The anatomy of a DQG certificate for singlet TiH⁻ at 2.2 Å, (6e, 7o)

The bond is stretched from 1.80 to 2.2 Å. H is the Coulomb Hamiltonian of 6 electrons in the 7 natural orbitals of a ¹A₂ CASSCF/def2-SVP solution, with 9 inner orbitals (5 a₁, 2 b₁, 2 b₂) kept full. This finite model is defined by its integrals in double precision, and its lower bounds say nothing about the continuum.

Orbitals (C2v labels; main atomic weights; outer means beyond the valence shells):
1 (a₁): σ; H 1s 83%
2 (a₁): Ti 4sσ
3 (a₁), 4 (a₂): Ti 3dδ
5 (b₁), 6 (b₂): outer Ti pπ
7 (a₁): partly outer H sσ

The determinant Φ with occupations |2220000⟩ lies at −848.7443 hartree. E is H's lowest singlet eigenvalue, in millihartree (mEh) from there, and −E will be called the correlation energy. Which spin and symmetry blocks of the D, Q and G conditions carry the lower bound, and which squares hold its slack?

Energy bounds are rounded outwards (lower ones down, upper ones up). The gaps and percentages that follow come from the printed numbers, except the channels' shares in Φ and Ψ, which are rounded to add up to 100%.

⟨H⟩ is linear in the one- and two-electron density matrices (the moments), so its minimum under conditions that every state obeys is a lower bound, here certified in interval arithmetic. The minimizing moments are called the optimum. With annihilators a, occupations n = a†a and their total N, ⟨B†B⟩ ≥ 0 for any linear combination B of monomials aa (D), a†a† (Q) or a†a (G). For aaa (T1) or a†aa (T2), the three-electron terms cancel in ⟨B†B + BB†⟩ ≥ 0. T2′ is ⟨B†B + CC†⟩ ≥ 0, where C is of type a†aa and B adds single annihilators to it. The moments are spin-invariant, and obey the sum rules ⟨X(N − 6)⟩ = ⟨XS_z⟩ = 0 for X = 1 or a†a. So the 6 electrons form 6 singlet and 9 triplet pairs, and the 8 holes 10 and 18. The singlet operators are P(p,q) = (a_p↑a_q↓ + a_q↑a_p↓)/√2, P(p,p) = a_p↑a_p↓ and C(p,q) = (a†_p↑a_q↑ + a†_p↓a_q↓)/√2, and the triplets are represented by R(p,q) = a_p↑a_q↑ and M(p,q) = a†_p↑a_q↓. Each condition thus splits into a singlet and a triplet channel, which are matrices with a row for each operator.

Full CI (115 ¹A₂ functions) gives a state Ψ with the leading weights |2211000⟩ 0.928, |2011200⟩ 0.021, |2011020⟩ 0.021, |0211002⟩ 0.011, |2110110⟩ 0.0081, |2101200⟩ 0.0041 and occupations 1.975, 1.896, 0.992, 0.992, 0.060, 0.060, 0.026. By symmetry Φ has no weight in it, so the correlation energy here includes a change of configuration. Another singlet has practically the same energy, so an optimum may resemble a mixture of states more than Ψ. Ψ proves E ≤ −49.7599 and is numerically exact, so a lower bound's gap to that is its own slack. DQG gives E ≥ −54.94 in 0.2 s, a gap of 5.1801 mEh, or 10% of the correlation energy.

The multipliers found write H − L = Σ w B†B, with L the bound and w ≥ 0 in mEh, up to the sum rules and the spin average. So in Φ the squares add up to −L = 54.94 mEh. These are the largest, with the leading terms of each normalized B (all such details are uncertified).
block | terms of B that annihilate Φ | its other terms | w | ⟨B†B⟩ in Φ | product
D singlet A₁ | 0.69 P(4,4) − 0.11 P(5,5) − 0.11 P(6,6) + … | 0.69 P(3,3) + … | 22.4 | 0.48 | 10.8
D singlet A₁ | 0.68 P(5,5) + 0.68 P(6,6) + 0.11 P(4,4) + … | 0.23 P(2,2) + 0.11 P(3,3) − 0.04 P(1,2) | 153 | 0.064 | 9.79
G singlet B₁ | 0.90 C(2,5) + 0.24 C(3,5) − 0.24 C(4,6) + … | 0.18 C(5,2) + 0.09 C(5,3) + … | 128 | 0.040 | 5.12
G singlet B₂ | 0.90 C(2,6) − 0.24 C(3,6) − 0.24 C(4,5) + … | 0.18 C(6,2) − 0.09 C(6,3) + … | 128 | 0.040 | 5.12
That is 56% of the sum.

In Ψ they add up to the gap, and the bound would be exact if every B annihilated Ψ. These are the largest there.
block | terms of B that annihilate Φ | its other terms | w | ⟨B†B⟩ in Ψ | product
G singlet A₁ | −0.36 C(4,4) − 0.30 C(7,7) + 0.30 C(5,5) + … | 0.54 C(2,2) − 0.36 C(3,3) − 0.18 C(1,1) + … | 171 | 0.0078 | 1.33
G singlet A₁ | 0.48 C(4,4) − 0.40 C(1,7) − 0.35 C(7,7) + … | 0.48 C(3,3) − 0.44 C(1,1) + … | 434 | 0.0017 | 0.738
G singlet B₁ | 0.90 C(2,5) + 0.24 C(3,5) − 0.24 C(4,6) + … | 0.18 C(5,2) + 0.09 C(5,3) + … | 128 | 0.0038 | 0.486
G singlet B₂ | 0.90 C(2,6) − 0.24 C(3,6) − 0.24 C(4,5) + … | 0.18 C(6,2) − 0.09 C(6,3) + … | 128 | 0.0038 | 0.486
That is 59% of the sum.

Each channel's share of those two sums, over all its squares before rounding, and the bound without it:
channel | rows | in Φ | in Ψ | E ≥ without it | factor on the gap
D singlet | 28 | 56% | 25% | −66.06 | ×3.15
D triplet | 21 | < 1% | 1% | −59.24 | ×1.83
Q singlet | 28 | 16% | 4% | −56.92 | ×1.38
Q triplet | 21 | < 1% | < 1% | −54.94 | ×1.00
G singlet | 49 | 22% | 59% | −222.7 | ×33.4
G triplet | 49 | 6% | 11% | −57.54 | ×1.50

Without the G singlet, the optimum violates G, for example on orbitals 2 [Ti 4sσ] and 3, 4 [Ti 3dδ]. Take B₁ = n₂↑, B₂ = n₄↓ and B₃ = n₃↓.
rounded mean of | Ψ | optimum
B₁†B₁ = n₂↑ | 0.948 | 0.553
B₂†B₂ = n₄↓ | 0.496 | 0.500
B₃†B₃ = n₃↓ | 0.496 | 0.500
B₁†B₂ = n₂↑n₄↓ | 0.474 | 0.486
B₁†B₃ = n₂↑n₃↓ | 0.474 | 0.486
B₂†B₃ = n₃↓n₄↓ | 0.000 | 0.000
For B = B₁ − B₂ − B₃, the last column gives ⟨B†B⟩ = 0.553 + 0.500 + 0.500 − 2×0.486 − 2×0.486 + 2×0.000 = −0.391, against 0.044 in Ψ.

Without the D singlet, the optimum violates D, for example on orbitals 3, 4 [Ti 3dδ] and 6 [outer Ti pπ]. Take B₁ = a₃↓a₃↑, B₂ = a₄↓a₄↑ and B₃ = a₆↓a₆↑.
rounded mean of | Ψ | optimum
B₁†B₁ = n₃↑n₃↓ | 0.000 | 0.236
B₂†B₂ = n₄↑n₄↓ | 0.000 | 0.236
B₃†B₃ = n₆↑n₆↓ | 0.026 | 0.021
B₁†B₂ = a†₃↑a†₃↓a₄↓a₄↑ | 0.000 | −0.205
B₁†B₃ = a†₃↑a†₃↓a₆↓a₆↑ | 0.000 | −0.104
B₂†B₃ = a†₄↑a†₄↓a₆↓a₆↑ | 0.000 | −0.104
For B = B₁ + B₂ + B₃, the last column gives ⟨B†B⟩ = 0.236 + 0.236 + 0.021 − 2×0.205 − 2×0.104 − 2×0.104 = −0.333, against 0.026 in Ψ.

Without the D triplet, the optimum violates D, for example on orbitals 3, 4 [Ti 3dδ] and 5, 6 [outer Ti pπ]. Take B₁ = a₆↑a₅↑ and B₂ = a₄↑a₃↑.
rounded mean of | Ψ | optimum
B₁†B₁ = n₅↑n₆↑ | 0.000 | 0.012
B₂†B₂ = n₃↑n₄↑ | 0.000 | −0.009
B₁†B₂ = a†₅↑a†₆↑a₄↑a₃↑ | 0.000 | 0.077
The last column's −0.009 for B₂ is already impossible, and the cross term makes it worse. For B = B₁ − B₂, ⟨B†B⟩ = 0.012 − 0.009 − 2×0.077 = −0.151, against 0.000 in Ψ.

Without the G triplet, the optimum violates G, for example on orbitals 1 [σ] and 2 [Ti 4sσ]. Take B₁ = a†₁↑a₂↓ and B₂ = a†₂↑a₂↓.
rounded mean of | Ψ | optimum
B₁†B₁ = (1−n₁↑)n₂↓ = n₂↓ − n₁↑n₂↓ | 0.011 | 0.008
B₂†B₂ = (1−n₂↑)n₂↓ = n₂↓ − n₂↑n₂↓ | 0.009 | −0.001
B₁†B₂ = −n₂↓a†₂↑a₁↑ | 0.002 | 0.014
The last column's −0.001 for B₂ is already impossible, and the cross term makes it worse. For B = B₁ − B₂, ⟨B†B⟩ = 0.008 − 0.001 − 2×0.014 = −0.021, against 0.016 in Ψ.

Without the Q singlet, the optimum violates Q, for example on orbitals 2 [Ti 4sσ] and 3, 4 [Ti 3dδ]. Take B₁ = a†₄↑a†₄↓, B₂ = a†₃↑a†₃↓ and B₃ = a†₂↑a†₂↓.
rounded mean of | Ψ | optimum
B₁†B₁ = (1−n₄↑)(1−n₄↓) = 1 − n₄↑ − n₄↓ + n₄↑n₄↓ | 0.008 | 0.257
B₂†B₂ = (1−n₃↑)(1−n₃↓) = 1 − n₃↑ − n₃↓ + n₃↑n₃↓ | 0.008 | 0.257
B₃†B₃ = (1−n₂↑)(1−n₂↓) = 1 − n₂↑ − n₂↓ + n₂↑n₂↓ | 0.043 | 0.051
B₁†B₂ = a₄↓a₄↑a†₃↑a†₃↓ = a†₃↑a†₃↓a₄↓a₄↑ | 0.000 | −0.224
B₁†B₃ = a₄↓a₄↑a†₂↑a†₂↓ = a†₂↑a†₂↓a₄↓a₄↑ | 0.000 | −0.074
B₂†B₃ = a₃↓a₃↑a†₂↑a†₂↓ = a†₂↑a†₂↓a₃↓a₃↑ | 0.000 | −0.074
For B = B₁ + B₂ + B₃, the last column gives ⟨B†B⟩ = 0.257 + 0.257 + 0.051 − 2×0.224 − 2×0.074 − 2×0.074 = −0.179, against 0.059 in Ψ.

Dropping a single symmetry block of G gives these lower bounds, and factors on the gap.
symmetry | rows | singlet | triplet
A₁ | 19 | −208.2 (×30.6) | −57.29 (×1.45)
A₂ | 10 | −54.94 (×1.00) | −54.95 (×1.00)
B₁ | 10 | −58.61 (×1.71) | −54.94 (×1.00)
B₂ | 10 | −58.61 (×1.71) | −54.94 (×1.00)

Adding three-index channels to DQG, one at a time:
added | rows | E ≥ | gap closed | seconds
T1 doublet | 112 | −51.518 | 66% | 0.3
T1 quartet | 35 | −54.52 | 8.1% | 0.2
T2′ doublet | 350 | −49.8207 | 99% | 1.0
T2′ quartet | 147 | −51.647 | 64% | 0.4
all four | 644 | −49.8142 | 99% | 1.5